Density-matrix bounds for H₃NF⁺ as the orbital space grows

The model geometry is C3v, with these bond lengths in Å: N–F 1.34; each N–H 1.03. Angle: H1–N–H2 111°. H(M) is the Coulomb Hamiltonian of 10 electrons in the 5 highest filled orbitals of restricted Hartree–Fock/cc-pVDZ and the first M − 5 of their MP2 natural virtual orbitals, with 4 inner orbitals (4 a′) kept full. This finite model is defined by its integrals in double precision, and its lower bounds say nothing about the continuum.

Orbitals (Cs labels; main atomic weights; outer means beyond the valence shells):
1 (a′): σ(N–H1); N 2p 53%, F 2p 26%
2 (a″): σ(N–H2, N–H3); N 2p 53%, F 2p 26%
3 (a′): σ(N–F); F 2p 54%, N 2p 33%
4 (a′), 5 (a″): mixed; F 2p 73%, N 2p 15%
6 (a′): σ*(N–F); N 2p 44%, F 2p 33%, non-valence 11%
7 (a′), 8 (a″): partly outer
9 (a′), 10 (a″): outer
11 (a′): partly outer

E(M) is its lowest singlet eigenvalue, in millihartree (mEh) from the Hartree–Fock determinant Φ, at −155.2808 hartree. How tight are the lower bounds at M = 6, 8, 10 and 11, and does a bound for one space hold in the next?

Energy bounds are rounded outwards (lower ones down, upper ones up), and the tabulated MP2, CCSD and CCSD(T) energies towards E. The gaps and percentages that follow come from the printed numbers, and are rounded up where marked ≤.

⟨H⟩ is linear in the one- and two-electron density matrices (the moments), so its minimum under conditions that every state obeys is a lower bound, here certified in interval arithmetic. The minimizing moments are called the optimum. With annihilators a, occupations n = a†a and their total N, ⟨B†B⟩ ≥ 0 for any linear combination B of monomials aa (D), a†a† (Q) or a†a (G). For aaa (T1) or a†aa (T2), the three-electron terms cancel in ⟨B†B + BB†⟩ ≥ 0. The moments are spin-invariant, and obey the sum rules ⟨X(N − 10)⟩ = ⟨XS_z⟩ = 0 for X = 1 or a†a.

The MP2 occupations of orbitals 6 to 11 are 0.030, 0.015, 0.015, 0.012, 0.012, 0.0053. Full CI gives the trial states Ψ, which are numerically exact.
M | determinants | totally symmetric singlet functions | distinct moments | E ≤
6 | C(6,5)² = 36 | 13 | 204 | −27.6529
8 | C(8,5)² = 3,136 | 606 | 583 | −67.2322
10 | C(10,5)² = 63,504 | 9,772 | 1,358 | −126.87
11 | C(11,5)² = 213,444 | 30,632 | 1,969 | −139.72

Lower bounds, each with its gap over the correlation energy −E(M) and its seconds (– was not run):
M | DQ | DQG | DQG+T1 | DQG+T1+T2
6 | −27.6530 (≤ 0.00037%, 0.08) | −27.6530 (≤ 0.00037%, 0.1) | −27.6530 (≤ 0.00037%, 0.4) | −27.6530 (≤ 0.00037%, 1.0)
8 | −296 (340%, 0.4) | −74.20 (10%, 0.6) | −71.31 (6.1%, 1.5) | −67.3632 (0.19%, 11)
10 | −982 (674%, 1.7) | −139.87 (10%, 2.7) | −131.63 (3.8%, 6.8) | –
11 | −1189 (751%, 3.9) | −154.56 (11%, 6.5) | −146.41 (4.8%, 16) | –
At M = 6 there are only two holes, for which Q is exact.

At M = 8 (moments are uncertified), the DQG optimum violates T1, for example on orbitals 1 [σ(N–H1)], 4 [mixed], 6 [σ*(N–F)] and 7 [partly outer]. Take B₁ = a₄↑a₁↓a₁↑, B₂ = a₆↓a₆↑a₄↑ and B₃ = a₇↓a₇↑a₄↑ (braces are anticommutators).
rounded mean of | Ψ | DQG
{B₁†, B₁} = n₁↑n₁↓n₄↑ + (1−n₁↑)(1−n₁↓)(1−n₄↑) = 1 − n₁↑ − n₁↓ − n₄↑ + n₁↑n₁↓ + n₁↑n₄↑ + n₁↓n₄↑ | 0.99261 | 0.99308
{B₂†, B₂} = n₄↑n₆↑n₆↓ + (1−n₄↑)(1−n₆↑)(1−n₆↓) | 0.01481 | 0.01485
{B₃†, B₃} = n₄↑n₇↑n₇↓ + (1−n₄↑)(1−n₇↑)(1−n₇↓) | 0.00115 | 0.00134
{B₁†, B₂} = [n₄↑ + (1−n₄↑)]a†₁↑a†₁↓a₆↓a₆↑ = a†₁↑a†₁↓a₆↓a₆↑ | −0.01016 | −0.01430
{B₁†, B₃} = [n₄↑ + (1−n₄↑)]a†₁↑a†₁↓a₇↓a₇↑ = a†₁↑a†₁↓a₇↓a₇↑ | −0.02618 | −0.03731
{B₂†, B₃} = [n₄↑ + (1−n₄↑)]a†₆↑a†₆↓a₇↓a₇↑ = a†₆↑a†₆↓a₇↓a₇↑ | 0.00161 | 0.00275
For B = B₁ − 3B₂ + 21B₃, the last column gives ⟨B†B + BB†⟩ = 0.99308 + 9×0.01485 + 441×0.00134 + 6×0.01430 − 42×0.03731 − 126×0.00275 = −0.11005, against 0.39159 in Ψ. Alone, this 3×3 block gives E ≥ −74.18, closing 0.3% of the gap.

At M = 8, the DQG optimum violates T2, for example on orbitals 2 [σ(N–H2, N–H3)], 4, 5 [mixed] and 7, 8 [partly outer]. Take B₁ = a†₄↑a₅↑a₂↑ and B₂ = a†₇↑a₈↑a₂↑.
rounded mean of | Ψ | DQG
{B₁†, B₁} = n₂↑(1−n₄↑)n₅↑ + (1−n₂↑)n₄↑(1−n₅↑) = n₄↑ − n₂↑n₄↑ + n₂↑n₅↑ − n₄↑n₅↑ | 0.00326 | 0.00373
{B₂†, B₂} = n₂↑(1−n₇↑)n₈↑ + (1−n₂↑)n₇↑(1−n₈↑) | 0.00332 | 0.00216
{B₁†, B₂} = [n₂↑ + (1−n₂↑)]a†₅↑a†₇↑a₈↑a₄↑ = a†₅↑a†₇↑a₈↑a₄↑ | 0.00279 | 0.00321
In the last column the cross term's size exceeds the Cauchy–Schwarz limit √(0.00373×0.00216) = 0.00284. For B = B₁ − B₂, ⟨B†B + BB†⟩ = 0.00373 + 0.00216 − 2×0.00321 = −0.00053, against 0.00100 in Ψ. Alone, this 2×2 block gives E ≥ −74.12, closing 1.1% of the gap.

At M = 10, the DQG optimum violates T1, for example on orbitals 1 [σ(N–H1)], 4 [mixed], 7 [partly outer] and 9 [outer]. Take B₁ = a₇↑a₄↑a₁↑ and B₂ = a₉↑a₄↑a₁↑.
rounded mean of | Ψ | DQG
{B₁†, B₁} = n₁↑n₄↑n₇↑ + (1−n₁↑)(1−n₄↑)(1−n₇↑) = 1 − n₁↑ − n₄↑ − n₇↑ + n₁↑n₄↑ + n₁↑n₇↑ + n₄↑n₇↑ | 0.0006 | 0.0002
{B₂†, B₂} = n₁↑n₄↑n₉↑ + (1−n₁↑)(1−n₄↑)(1−n₉↑) | 0.0003 | 0.0000
{B₁†, B₂} = [n₁↑n₄↑ − (1−n₁↑)(1−n₄↑)]a†₇↑a₉↑ = −(1 − n₁↑ − n₄↑)a†₇↑a₉↑ | −0.0002 | −0.0010
In the last column B₂ has a mean square of about zero, which by Cauchy–Schwarz leaves no room for such a cross term. For B = B₁ + B₂, ⟨B†B + BB†⟩ = 0.0002 + 0.0000 − 2×0.0010 = −0.0018, against 0.0005 in Ψ. Alone, this 2×2 block gives E ≥ −139.83, closing 0.3% of the gap.

At M = 10, the DQG optimum violates T2, for example on orbitals 3 [σ(N–F)], 4 [mixed] and 6 [σ*(N–F)]. Take B₁ = a†₃↓a₆↑a₄↓ and B₂ = a†₄↑a₆↑a₃↑.
rounded mean of | Ψ | DQG
{B₁†, B₁} = (1−n₃↓)n₄↓n₆↑ + n₃↓(1−n₄↓)(1−n₆↑) = n₃↓ − n₃↓n₄↓ − n₃↓n₆↑ + n₄↓n₆↑ | 0.0161 | 0.0150
{B₂†, B₂} = n₃↑(1−n₄↑)n₆↑ + (1−n₃↑)n₄↑(1−n₆↑) | 0.0007 | −0.0001
{B₁†, B₂} = [n₆↑ + (1−n₆↑)]a†₄↑a†₄↓a₃↓a₃↑ = a†₄↑a†₄↓a₃↓a₃↑ | 0.0020 | 0.0033
The last column's −0.0001 for B₂ is already impossible, and the cross term makes it worse. For B = B₁ − 3B₂, ⟨B†B + BB†⟩ = 0.0150 − 9×0.0001 − 6×0.0033 = −0.0057, against 0.0104 in Ψ. Alone, this 2×2 block gives E ≥ −139.84, closing 0.2% of the gap.

The best bounds enclose the fall in E at each step. The last two columns name the first trial state that lies below the smaller space's lower bound.
step | at least | at most | undercuts DQG | undercuts DQ
6 → 8 | −27.6530 − (−67.2322) = 39.5792 | −27.6529 − (−67.3632) = 39.7103 | M = 8 | M = 8
8 → 10 | −67.3632 − (−126.87) = 59.5068 | −67.2322 − (−131.63) = 64.3978 | M = 10 | none here
10 → 11 | −131.63 − (−139.72) = 8.09 | −126.87 − (−146.41) = 19.54 | none here | none here
So a bound does not carry over: the best one for M = 6, 8 or 10 is provably false in the next space.

Floating-point approximations, and the side of E(M) on which the bounds put them:
M | MP2 | CCSD | CCSD(T)
6 | −18.8 above | −27.6529 undecided | −27.6529 undecided
8 | −58.4 above | −66.27 above | −67.2290 above
10 | −116.3 above | −125.87 above | −126.48 above
11 | −129.2 above | −138.23 above | −139.29 above
With all 34 virtual orbitals, MP2 gives −243.5.